Local energies of the spin-1 Heisenberg chain with rhombic anisotropy

Each site n ∈ ℤ has a spin Sₙ of length 1 (ħ = 1), and

H = Σₙ [Sₙ·Sₙ₊₁ − 0.1 [(Sˣₙ)² − (Sʸₙ)²]].

Bound the ground-state energy per site, e, by Barta's inequality with Jastrow functions.

Bounds are rounded outwards (lower ones down, upper ones and ⟨H⟩ up), but a fraction's decimal after ≈ is rounded to the nearest. Gaps come from the printed bounds.

Turning S₁, S₃, … by π about z leaves no positive off-diagonal element. The ground state is then nonnegative, so for any ψ > 0, e is an average of the local energy Hψ/ψ per site over configurations, and at least its minimum. For spins of length s and z component m, put ψ = φ Π √binomial(2s, s + m). A step from m to m ± 1 then contributes s ∓ m in place of a square root. In patterns, +, 0 and − are m = 1, 0 and −1.

For φ = 1 the local energy is 0.9 on the repeated pattern +, −1 on 0, −1.05 on +0, −3.1 on +−, −53/30 on ++− and −2.075 on +0+−, and a search of all patterns finds nothing lower than −3.1.

For φ = Πₙ u^((Sᶻₙ)²), lowering Sᶻₙ and raising Sᶻₙ₊₁ multiplies φ by u^(−2Sᶻₙ + 2Sᶻₙ₊₁ + 2); lowering Sᶻₙ twice, by 1 (with the values before the move).

pattern | local energy | at u = 7/5
+ | 0.9 | 0.9000
0 | −u² | −1.9600
+0 | −1.05 | −1.0500
+− | −1.1 − 2u⁻² | −2.1204
+0+− | −1.075 − u⁻² | −1.5852

Each piece of the local energy depends on at most two consecutive spins, so a configuration is a path through overlapping words, and the lowest is a cycle. The table shows a few, including the lowest from a search of them all, the pattern +−, so e ≥ −1039/490 ≈ −2.1204. In units of 1/2450, the pieces that depend on a word's last spin and on none later add up to 2205 on ++, −2450 on +0, −5195 on +−, −2695 on 0+, −4802 on 00, −2695 on 0−, −5195 on −+, −2450 on −0, 2205 on −−. Each is at least −5195.

For φ = Πₙ u^((Sᶻₙ)²) v^(SᶻₙSᶻₙ₊₁) w^(SᶻₙSᶻₙ₊₂), lowering Sᶻₙ and raising Sᶻₙ₊₁ multiplies φ by u^(−2Sᶻₙ + 2Sᶻₙ₊₁ + 2) v^(−Sᶻₙ₋₁ + Sᶻₙ − Sᶻₙ₊₁ + Sᶻₙ₊₂ − 1) w^(−Sᶻₙ₋₂ + Sᶻₙ₋₁ − Sᶻₙ₊₂ + Sᶻₙ₊₃); lowering Sᶻₙ twice, by v^(−2Sᶻₙ₋₁ − 2Sᶻₙ₊₁) w^(−2Sᶻₙ₋₂ − 2Sᶻₙ₊₂).

pattern | local energy | at u = 24/25, v = 14/23, w = 23/24
+ | 1 − 0.1v⁻⁴w⁻⁴ | 0.1364
0 | −u²v⁻¹ | −1.5141
+0 | −0.05w⁻⁴ − vw⁻² | −0.7221
+− | −1 − 2u⁻²v³w⁻⁴ − 0.1v⁴w⁻⁴ | −1.59653
++−− | −u⁻²v⁻¹w⁴ − 0.1w⁴ | −1.5879
++−−0 | 0.2 − 0.4(u⁻²v⁻¹w² + v⁻²w²) − 0.04(v⁻²w⁴ + w²) | −1.5742

With words of six spins, the search finds no cycle below the pattern +−, so e ≥ −1.5966.

For φ = Πₙ u^((Sᶻₙ)²) v^(SᶻₙSᶻₙ₊₁) w^(SᶻₙSᶻₙ₊₂) t^(SᶻₙSᶻₙ₊₃), lowering Sᶻₙ and raising Sᶻₙ₊₁ multiplies φ by u^(−2Sᶻₙ + 2Sᶻₙ₊₁ + 2) v^(−Sᶻₙ₋₁ + Sᶻₙ − Sᶻₙ₊₁ + Sᶻₙ₊₂ − 1) w^(−Sᶻₙ₋₂ + Sᶻₙ₋₁ − Sᶻₙ₊₂ + Sᶻₙ₊₃) t^(−Sᶻₙ₋₃ + Sᶻₙ₋₂ − Sᶻₙ₊₃ + Sᶻₙ₊₄); lowering Sᶻₙ twice, by v^(−2Sᶻₙ₋₁ − 2Sᶻₙ₊₁) w^(−2Sᶻₙ₋₂ − 2Sᶻₙ₊₂) t^(−2Sᶻₙ₋₃ − 2Sᶻₙ₊₃).

pattern | local energy | at u = 10/11, v = 6/11, w = 22/25, t = 14/15
+ | 1 − 0.1v⁻⁴w⁻⁴t⁻⁴ | −1.4825
0 | −u²v⁻¹ | −1.5152
+0 | −0.05w⁻⁴ − vw⁻²t² | −0.6969
+− | −1 − 2u⁻²v³w⁻⁴t⁴ − 0.1v⁴w⁻⁴t⁴ | −1.5081
++0−−0 | 1/3 − (2/3)v⁻²wt² − (1/15)v⁻²w²t⁴ | −1.51604
+0−0+− | −1/3 − (2/3)u⁻²v²t⁻² − (1/3)(v⁻¹w³t⁻⁴ + w⁻¹t²) − (1/60)(w⁴t⁻⁴ + v⁴t⁻⁴) − (1/30)v² | −1.5127

With words of eight spins, the search finds no cycle below the pattern ++0−−0, so e ≥ −1.5161.

A matrix-product state of bond dimension 32 gives e ≤ −1.405. Each row below optimizes one factor for every product of z components of its type and of even degree. The factors printed above were simplified, so a row of the same type can do better. A gap is the distance to −1.405 as a fraction of |e| ≈ 1.405.

products | factors | e ≥ | gap | some lowest patterns | ⟨H⟩ in ψ | time
one site | 1 | −2.068 | 47% | 0, +− | −0.946 | 0.01 s
pairs, distance ≤ 1 | 2 | −1.571 | 12% | 0, +−, ++−− | −1.320 | 0.01 s
pairs, distance ≤ 2 | 3 | −1.567 | 12% | 0, +−, ++−− | −1.336 | 0.02 s
pairs, distance ≤ 3 | 4 | −1.512 | 7.6% | +, 0, +− | −1.354 | 0.05 s
pairs, distance ≤ 4 | 5 | −1.512 | 7.6% | +, 0, +− | not computed | 0.4 s
degree ≤ 4, distance ≤ 2 | 8 | −1.518 | 8.0% | 0, +−, ++−− | −1.346 | 0.04 s
degree ≤ 4, distance ≤ 3 | 17 | −1.462 | 4.1% | 0, +−, +−0 | −1.370 | 0.3 s

So local energies and that state give −1.462 ≤ e ≤ −1.405. The lower bound comes from the optimized factors of the row “degree ≤ 4, distance ≤ 3”, by a separate certificate that is not printed. For comparison, locally translation-invariant density matrices on four spins give e ≥ −1.504 (0.06 s), a gap of 0.099, which is 1.7 times wider than the 0.057 of local energies.